Positive kernels for the spin-1 chain with Ising couplings (1/r)(3/4)^(r − 1), a transverse field, single-ion anisotropy and short-range Ising bonds

Each site n ∈ ℤ has a spin Sₙ of length 1 (ħ = 1), and

H = Σₙ Σᵣ J(r) SˣₙSˣₙ₊ᵣ + Σₙ [−Sᶻₙ + 0.5 [(Sᶻₙ)² + SˣₙSˣₙ₊₁]],

with J(r) = (1/r)(3/4)^(r − 1) for every r ≥ 1. Bound the ground-state energy per site, e, with no cut-off on the range.

Bounds are rounded outwards (lower ones down, upper ones up), and each term of a lower bound is rounded down. Gaps and percentages come from the printed numbers.

For a block of ℓ adjacent spins with total spin T, let Q(ℓ) = (Tˣ)² ≥ 0. Summed over positions, it holds each pair at distance r < ℓ with weight 2(ℓ − r), and each (Sˣₙ)² with weight ℓ. Since J = 1, 3/8, 3/16, 27/256, 81/1280, 81/2048, … is convex, the numbers a(ℓ) = [J(ℓ − 1) − 2J(ℓ) + J(ℓ + 1)]/2 are positive: a(4) = 51/2560, a(5) ≈ 0.00923, a(6) ≈ 0.00480, a(7) ≈ 0.00269, …. Per site, the sum of a(ℓ)Q(ℓ) over ℓ ≥ 4 is ½G(0) (Sˣₙ)² + Σᵣ G(r) SˣₙSˣₙ₊ᵣ, where G equals J for r ≥ 3 and continues inwards along a straight line, G(2) = 69/256, G(1) = 45/128 and G(0) = 111/256. G is called a positive kernel because this operator is nonnegative.

Taking that operator out of H leaves J − G = 83/128 at r = 1 and 27/256 at r = 2, the short-range terms, and the self-energy −(111/512) (Sˣₙ)². This is the sum of the translates of

K = (147/256) (Sˣ₁Sˣ₂ + Sˣ₂Sˣ₃) + (27/256) Sˣ₁Sˣ₃ − (1/3) (Sᶻ₁ + Sᶻ₂ + Sᶻ₃) + (1/6) [(Sᶻ₁)² + (Sᶻ₂)² + (Sᶻ₃)²] − (37/512) [(Sˣ₁)² + (Sˣ₂)² + (Sˣ₃)²],

and so at least K's lowest level per site. The sectors of K begin at −1.21412 for even parity of the number of steps down from all spins up and −1.21348 for odd. So e ≥ −1.2142.

A matrix-product state of bond dimension 24, with blocks of over 49 spins bounded piecewise by Cauchy–Schwarz, gives e ≤ −1.1745. It has ⟨Q(4)⟩ = 0.22, ⟨Q(5)⟩ = 1.15, ⟨Q(6)⟩ = 0.33, ⟨Q(7)⟩ = 1.26 and ⟨Q(12)⟩ = 0.65. Its Σ a(ℓ)⟨Q(ℓ)⟩ over 4 ≤ ℓ ≤ 49 is 0.024, which is 60% of the gap from −1.1745 down to −1.2142.

Using only blocks with ℓ ≥ 6 gives G(0), …, G(4) ≈ 0.1819, 0.1582, 0.1345, 0.1107, 0.0870, so J − G ≈ 0.8418, 0.2405, 0.0768, 0.0185. Sharing each remaining term unevenly among its copies on five spins gives

K = 0.19 Sˣ₁Sˣ₂ + 0.49 Sˣ₂Sˣ₃ + 0.4718 Sˣ₃Sˣ₄ + 0.19 Sˣ₄Sˣ₅ + 0.07 Sˣ₁Sˣ₃ + 0.1005 Sˣ₂Sˣ₄ + 0.07 Sˣ₃Sˣ₅ + 0.0384 Sˣ₁Sˣ₄ + 0.0384 Sˣ₂Sˣ₅ + 0.0185 Sˣ₁Sˣ₅ − 0.01 Sᶻ₁ − 0.28 Sᶻ₂ − 0.43 Sᶻ₃ − 0.27 Sᶻ₄ − 0.01 Sᶻ₅ + 0.01 (Sᶻ₁)² + 0.14 (Sᶻ₂)² + 0.21 (Sᶻ₃)² + 0.13 (Sᶻ₄)² + 0.01 (Sᶻ₅)² + 0.11 (Sˣ₁)² − 0.05 (Sˣ₂)² − 0.221 (Sˣ₃)² − 0.04 (Sˣ₄)² + 0.11 (Sˣ₅)².

The sectors of K begin at −1.18363 for even parity and −1.18363 for odd. So e ≥ −1.1837 − 0.0003 (rounding of the couplings) = −1.184.

Below, couplings that fit in a cluster are bounded by minimizing over density matrices with equal left and right marginals. The longer ones are each set to their least value, −J(r), or absorbed in a kernel that equals J at those distances. It is the straight line, or an optimized one that may hold any squares of weighted sums of 25 adjacent spins. A gap is the distance to −1.1745 as a fraction of that bound's depth below the infinite-temperature energy of 1/3.

spins | ΣJ beyond the cluster | bond by bond | gap | straight line | gap | optimized | gap | its time
3 | 0.47 | −1.544 | 25% | −1.200 | 1.7% | −1.1840 | 0.63% | 0.08 s
4 | 0.29 | −1.520 | 23% | −1.195 | 1.4% | −1.1807 | 0.41% | 0.1 s
5 | 0.18 | −1.321 | 9.7% | −1.1835 | 0.60% | −1.1779 | 0.23% | 3 s

Altogether −1.1779 ≤ e ≤ −1.1745. The lower bound comes from the table's optimized entry for five spins, by a separate certificate that is not printed. On five spins the optimized kernel leaves a gap of 0.0034, 43 times smaller than the 0.1465 from bounding far bonds one by one. The kernels there, and the uncertified means of SˣₙSˣₙ₊ᵣ, are:

r | J | straight-line G | optimized G | mean with the optimized G | in the trial state
0 | – | 0.182 | 0.114 | – | –
1 | 1.0 | 0.158 | 0.081 | −0.877 | −0.881
2 | 0.38 | 0.134 | 0.061 | 0.874 | 0.878
3 | 0.19 | 0.111 | 0.053 | −0.875 | −0.879
4 | 0.11 | 0.087 | 0.055 | 0.873 | 0.879